Three lower bounds compared for a quadratic-plus-sextic potential in two dimensions

(a) A particle in two dimensions has H = −∇² + V with V = 2r⁶ + r²/4 (ħ²/2m = 1). E₀ is its lowest energy. Bound E₀ by a solvable potential, by a factorization and by Temple's inequality.
(b) E₀ is its lowest energy with angular momentum ℓ = 1. The rest is as in (a).

Bounds are rounded outwards (lower ones down, upper ones up), and energy variances are rounded up. Gaps, percentages and ratios of misses come from the rounded numbers as printed.

(a) The ground state has no node, so work among radial states. Here ∇²ψ = ψ″ + ψ′/r, with weight r.

The harmonic potential V₀ = 9r²/4 has levels eₙ = (3/2)(4n + 2). Since
  V − V₀ + 4/5 = 2r⁶ − 2r² + 4/5 = 2r²(r² − 1/2)² + 2(r² − 5/8)² + 3/160 ≥ 0
min–max gives E₀ ≥ 3 − 4/5 = 11/5.

For real W(r), integrating ‖ψ′ + Wψ‖² by parts gives H = A†A + U, with A = d/dr + W and U = V + div W − W², where div W = W′ + W/r (it is enough to treat ψ that vanish near r = 0). As A†A ≥ 0, E₀ ≥ inf U, and a number lies under U if the difference can be written with no negative term. With W = br³ + ar, U = (2 − b²)r⁶ − 2abr⁴ + (−a² + 4b + 1/4)r² + 2a, and inf U is largest near a = 1.53 and b = 0.796. For W = 21r³/25 + 38r/25,
  div W = 84r²/25 + 76/25 and W² = 441r⁶/625 + 1596r⁴/625 + 1444r²/625
  U = 809r⁶/625 − 1596r⁴/625 + 3249r²/2500 + 76/25
  U − 76/25 = 809r⁶/625 − 1596r⁴/625 + 3249r²/2500 = (784/625)r²(r² − 57/56)² + r⁶/25 ≥ 0
so E₀ ≥ 76/25 = 3.04.

Let E₁ be the next level in this sector. The harmonic potential V₀ = 9r² has levels eₙ = 3(4n + 2). Since
  V − V₀ + 36/5 = 2r⁶ − 35r²/4 + 36/5 = 2r²(r² − 5/4)² + 5(r² − 6/5)² + r²/8 ≥ 0
min–max gives E₁ ≥ 18 − 36/5 = 54/5. If E₁ ≥ ρ, then (H − E₀)(H − ρ) ≥ 0, so a state of mean energy η < ρ and variance σ² gives Temple's bounds η − σ²/(ρ − η) ≤ E₀ ≤ η.

For ψ = (1 + r²)φ with φ = e^(−2r²), (H − 3)ψ = (2r⁸ + 2r⁶ − 63r⁴/4 + 21r²/4 + 1)φ. Averaging over the normalized φ², ⟨rⁿ⁺²⟩/⟨rⁿ⟩ = (n + 2)/8, so ⟨r²⟩ = 1/4, ⟨r⁴⟩ = 1/8, ⟨r⁶⟩ = 3/32, ⟨r⁸⟩ = 3/32, ⟨r¹⁰⟩ = 15/128, ⟨r¹²⟩ = 45/256, ⟨r¹⁴⟩ = 315/1024 and ⟨r¹⁶⟩ = 315/512. Then
  ‖ψ‖² = ⟨r⁴ + 2r² + 1⟩ = 1/8 + 1/2 + 1 = 13/8
  (ψ, (H − 3)ψ) = ⟨2r¹⁰ + 4r⁸ − 55r⁶/4 − 21r⁴/2 + 25r²/4 + 1⟩ = 15/64 + 3/8 − 165/128 − 21/16 + 25/16 + 1 = 73/128
  ‖(H − 3)ψ‖² = ⟨4r¹⁶ + 8r¹⁴ − 59r¹² − 42r¹⁰ + 4369r⁸/16 − 1291r⁶/8 − 63r⁴/16 + 21r²/2 + 1⟩ = 315/128 + 315/128 − 2655/256 − 315/64 + 13107/512 − 3873/256 − 63/128 + 21/8 + 1 = 1655/512
so η = 3 + (73/128)/(13/8) = 697/208 and σ² = (1655/512)/(13/8) − (73/208)² < 1.87. Thus E₀ ≥ 697/208 − 1.87/(54/5 − 697/208) > 3.099.

So 3.099 ≤ E₀ ≤ 3.351, a gap of 7.8% of the zero-point energy. Numerically (uncertified) E₀ ≈ 3.2146. On the same scale the lower bounds 2.200, 3.040 and 3.099 miss it by 32%, 5.4% and 3.6%, and the upper by 4.2%. Here Temple's inequality comes 0.1746/0.1156 ≈ 1.5 times closer than the factorization.

(b) Writing ψ = re^(iθ)f(r) makes f a radial function in 4 dimensions, with ∇²f = f″ + 3f′/r and weight r³.

The harmonic potential V₀ = 4r² has levels eₙ = 2(4n + 4). Since
  V − V₀ + 2 = 2r⁶ − 15r²/4 + 2 = 2r²(r² − 3/4)² + 3(r² − 13/16)² + 5/256 ≥ 0
min–max gives E₀ ≥ 8 − 2 = 6.

For real W(r), integrating ‖f′ + Wf‖² by parts gives H = A†A + U, with A = d/dr + W and U = V + div W − W², where div W = W′ + 3W/r (it is enough to treat f that vanish near r = 0). With W = br³ + ar, U = (2 − b²)r⁶ − 2abr⁴ + (−a² + 6b + 1/4)r² + 4a, and inf U is largest near a = 1.85 and b = 0.803. For W = 4r³/5 + 37r/20,
  div W = 24r²/5 + 37/5 and W² = 16r⁶/25 + 74r⁴/25 + 1369r²/400
  U = 34r⁶/25 − 74r⁴/25 + 651r²/400 + 37/5
  U − 37/5 = 34r⁶/25 − 74r⁴/25 + 651r²/400 = (34/25)r²(r² − 37/34)² + 23r²/1360 ≥ 0
so E₀ ≥ 37/5 = 7.4.

The harmonic potential V₀ = 9r² has levels eₙ = 3(4n + 4). Since
  V − V₀ + 36/5 = 2r⁶ − 35r²/4 + 36/5 = 2r²(r² − 5/4)² + 5(r² − 6/5)² + r²/8 ≥ 0
min–max gives E₁ ≥ 24 − 36/5 = 84/5.

For f = (1 + r²)φ with φ = e^(−2r²), (H − 8)f = (2r⁸ + 2r⁶ − 63r⁴/4 + 33r²/4)φ. Averaging over the normalized φ², ⟨rⁿ⁺²⟩/⟨rⁿ⟩ = (n + 4)/8, so ⟨r²⟩ = 1/2, ⟨r⁴⟩ = 3/8, ⟨r⁶⟩ = 3/8, ⟨r⁸⟩ = 15/32, ⟨r¹⁰⟩ = 45/64, ⟨r¹²⟩ = 315/256, ⟨r¹⁴⟩ = 315/128 and ⟨r¹⁶⟩ = 2835/512. Then
  ‖f‖² = ⟨r⁴ + 2r² + 1⟩ = 3/8 + 1 + 1 = 19/8
  (f, (H − 8)f) = ⟨2r¹⁰ + 4r⁸ − 55r⁶/4 − 15r⁴/2 + 33r²/4⟩ = 45/32 + 15/8 − 165/32 − 45/16 + 33/8 = −9/16
  ‖(H − 8)f‖² = ⟨4r¹⁶ + 8r¹⁴ − 59r¹² − 30r¹⁰ + 4497r⁸/16 − 2079r⁶/8 + 1089r⁴/16⟩ = 2835/128 + 315/16 − 18585/256 − 675/32 + 67455/512 − 6237/64 + 3267/128 = 4077/512
so η = 8 + (−9/16)/(19/8) = 295/38 and σ² = (4077/512)/(19/8) − (9/38)² < 3.3. Thus E₀ ≥ 295/38 − 3.3/(84/5 − 295/38) > 7.39.

So 7.40 ≤ E₀ ≤ 7.77, a gap of 4.8% of the height above the bottom of the well. Numerically (uncertified) E₀ ≈ 7.673. On the same scale the lower bounds 6.00, 7.40 and 7.39 miss it by 22%, 3.6% and 3.7%, and the upper by 1.3%.